A particle in a wavy disc with the harmonics 1 and 3

A hard wall follows (ρ cos t, ρ sin t), with ρ = 1 + 0.4 cos t + 0.05 cos 3t. Bound the lowest eigenvalue λ of the continuum −∇² inside.

Bounds, including those on the sums u and v, are rounded outwards (lower ones down, upper ones up). Percentages come from the printed bounds.

The area is 1.08125π, so Faber–Krahn gives λ ≥ 5.348. In polar coordinates, these two sums solve −∇²ψ = k²ψ exactly, for k = 2.27 and 2.38:

u = J₀(2.27r) + 0.96 J₁(2.27r) cos θ + 0.1 J₂(2.27r) cos 2θ + 0.32 J₃(2.27r) cos 3θ
v = J₀(2.38r) + 1.2 J₁(2.38r) cos θ + 0.09 J₂(2.38r) cos 2θ + 0.35 J₃(2.38r) cos 3θ

Along the part of the wall that symmetry doesn't repeat, with each term rounded to three decimals and left out if that gives zero:

t | r | u on the wall | v on the wall
0° | 1.450 | −0.342 + 0.215 + 0.048 + 0.114 = 0.035 | −0.373 + 0.189 + 0.042 + 0.133 = −0.009
15° | 1.422 | −0.327 + 0.232 + 0.042 + 0.079 = 0.026 | −0.361 + 0.216 + 0.037 + 0.092 = −0.016
30° | 1.346 | −0.279 + 0.264 + 0.024 = 0.009 | −0.321 + 0.270 + 0.022 = −0.029
45° | 1.247 | −0.198 + 0.271 − 0.063 = 0.010 | −0.249 + 0.297 − 0.075 = −0.027
60° | 1.150 | −0.102 + 0.225 − 0.023 − 0.076 = 0.024 | −0.159 + 0.258 − 0.021 − 0.091 = −0.013
75° | 1.068 | −0.010 + 0.128 − 0.038 − 0.046 = 0.034 | −0.069 + 0.151 − 0.035 − 0.056 = −0.009
90° | 1.000 | 0.072 − 0.041 = 0.031 | 0.013 − 0.038 = −0.025
105° | 0.932 | 0.158 − 0.141 − 0.033 + 0.033 = 0.017 | 0.101 − 0.172 − 0.031 + 0.041 = −0.061
120° | 0.850 | 0.265 − 0.279 − 0.017 + 0.038 = 0.007 | 0.211 − 0.345 − 0.016 + 0.046 = −0.104
135° | 0.753 | 0.393 − 0.393 + 0.020 = 0.020 | 0.345 − 0.493 + 0.024 = −0.124
150° | 0.654 | 0.521 − 0.462 + 0.011 = 0.070 | 0.481 − 0.587 + 0.011 = −0.095
165° | 0.578 | 0.613 − 0.487 + 0.016 − 0.010 = 0.132 | 0.580 − 0.623 + 0.016 − 0.012 = −0.039
180° | 0.550 | 0.647 − 0.490 + 0.017 − 0.012 = 0.162 | 0.615 − 0.629 + 0.017 − 0.015 = −0.012

A fine grid with a bound on the second derivative proves u ≥ 0.0068 and v ≤ −0.0080 on the whole wall. As v(0) = 1, a nodal domain of v lies inside, so λ ≤ 2.38² = 5.6644. If u were negative somewhere inside, that nodal domain would have the level 2.27², and so by Faber–Krahn an area of at least 1.122π. The area 1.08125π is too small. So u is positive, and by Barta λ ≥ 2.27² = 5.1529, which falls short of the first bound. Linear programs for the coefficients, which must leave a margin for the gaps in the grid, give:

highest order | lower | upper | gap/upper | time
0 | 2.75 | none found | – | 0.2 s
1 | 4.68 | 6.27 | 25% | 0.4 s
2 | 4.87 | 6.00 | 19% | 0.5 s
4 | 5.29 | 5.52 | 4.2% | 0.6 s
7 | 5.355 | 5.450 | 1.7% | 0.8 s
11 | 5.383 | 5.421 | 0.70% | 1.2 s
17 | 5.387 | 5.417 | 0.55% | 2.0 s

The best lower bound, 5.387, beats Faber–Krahn by 0.73%.